³²S in Elliott's model with pairing: Casimir bounds

³²S is modelled as eight protons and eight neutrons in the sd shell, a finite basis of six oscillator orbitals, outside ¹⁶O. In MeV,
H = −0.05 Q·Q − 0.4 P,
where Q = Σ √(16π/5) r²Y₂ is Elliott's quadrupole operator within the shell (oscillator length 1), and P is isovector pairing, which has the eigenvalue 6 on one fully coherent L = S = 0 pair. Bound the ground-state energy E.

After allowing for any numerical error, bounds are rounded outwards (lower ones down, upper ones up). Gaps come from the printed numbers.

E is at least the sum of the terms' separate minima, which group theory bounds. Q·Q = 4C − 3L(L + 1) ≤ 4C, with the SU(3) Casimir C = λ² + μ² + λμ + 3λ + 3μ. The orbital symmetry is a Young diagram of 16 boxes, with at most four columns (for the four spin–isospin states). Its greatest C comes from giving its rows to orbitals (n_z, n_x, n_y) in an extreme order, with λ = Σ(n_z − n_x) and μ = Σ(n_x − n_y). For [4 4 4 4],
4·(2,0,0) + 4·(1,1,0) + 4·(1,0,1) + 4·(0,2,0) = (16, 12, 4), so (λ, μ) = (4, 8) and C = 148.
The best eight of the 13 diagrams are:
diagram | quanta | (λ, μ) | C | −0.2 C
[4 4 4 4] | (16, 12, 4) | (4, 8) | 148 | −29.6
[4 4 4 3 1] | 4·(2,0,0) + 4·(1,1,0) + 4·(0,2,0) + 3·(1,0,1) + (0,1,1) = (15, 13, 4) | (2, 9) | 136 | −27.2
[4 4 4 2 2] | 4·(2,0,0) + 4·(1,1,0) + 4·(0,2,0) + 2·(1,0,1) + 2·(0,1,1) = (14, 14, 4) | (0, 10) | 130 | −26
[4 4 3 3 2] | 4·(2,0,0) + 4·(1,1,0) + 3·(1,0,1) + 3·(0,2,0) + 2·(0,1,1) = (15, 12, 5) | (3, 7) | 109 | −21.8
[4 4 4 2 1 1] | 4·(2,0,0) + 4·(1,1,0) + 4·(0,2,0) + 2·(1,0,1) + (0,1,1) + (0,0,2) = (14, 13, 5) | (1, 8) | 100 | −20
[4 4 3 3 1 1] | 4·(2,0,0) + 4·(1,1,0) + 3·(1,0,1) + 3·(0,2,0) + (0,1,1) + (0,0,2) = (15, 11, 6) | (4, 5) | 88 | −17.6
[4 4 3 2 2 1] | 4·(2,0,0) + 4·(1,1,0) + 3·(0,2,0) + 2·(1,0,1) + 2·(0,1,1) + (0,0,2) = (14, 12, 6) | (2, 6) | 76 | −15.2
[4 3 3 3 3] | 4·(2,0,0) + 3·(1,1,0) + 3·(1,0,1) + 3·(0,2,0) + 3·(0,1,1) = (14, 12, 6) | (2, 6) | 76 | −15.2

The SO(5) quasi-spin Casimir gives P = (16 − v)(14 − v)/8 + [t(t + 1) − T(T + 1)]/2, when v nucleons of isospin t are unpaired. For T ≥ 0, its greatest values are 28 at (v, t, T) = (0, 0, 0), 25 at (0, 0, 2), 22 at (2, 1, 0), 21 at (2, 1, 1) and 20 at (2, 0, 1). Together, E ≥ −29.6 − 0.4·28 = −40.8 MeV.

The density-matrix conditions DQG (⟨O†O⟩ ≥ 0 for O quadratic in the nucleon operators) and T1, T2 (⟨O†O + OO†⟩ ≥ 0 for cubic O) treat the terms together. The caps Q·Q ≤ 592 and P ≤ 28 can be added to them. Gaps to the best upper bound are shares of the quadrupole energy's cap, 29.6 MeV, and the relaxations' means are uncertified.
method | bound | gap | ⟨Q·Q⟩ | ⟨P⟩ | time
separate minima | ≥ −40.80 | 13% | – | – | –
DQG | ≥ −46.20 | 32% | 709.75 | 26.78 | 60 ms
DQG, caps | ≥ −40.80 | 13% | 592.00 | 28.00 | 50 ms
DQG, T1, T2 | ≥ −39.58 | 9.3% | 631.37 | 20.01 | 0.8 s
DQG, T1, T2, caps | ≥ −38.71 | 6.4% | 592.00 | 22.76 | 0.7 s
Hartree–Fock | ≤ −30.87 | – | 521.58 | 12.00 | 0.1 s
diagonalization | ≤ −36.83 | – | 575.28 | 20.18 | 3 s

The DQG optimum exceeds Q·Q's cap by 117.75. Adding one cap alone raises its bound to −40.81 for Q·Q, and the other changes nothing to these digits. With T1 and T2, the optimum exceeds Q·Q's cap by 39.37. In the best trial state, the terms fall short of their caps by 0.05·(592 − 575.28) ≈ 0.84 MeV (Q·Q) and 0.4·(28 − 20.18) ≈ 3.13 MeV (P). In all, −38.71 ≤ E ≤ −36.83 MeV, with the lower bound from the row for DQG, T1, T2 and caps, whose own certificate isn't printed. Since no other term can pass its cap, the ground state has ⟨Q·Q⟩ ≥ (36.83 − 0.4·28)/0.05 ≥ 512.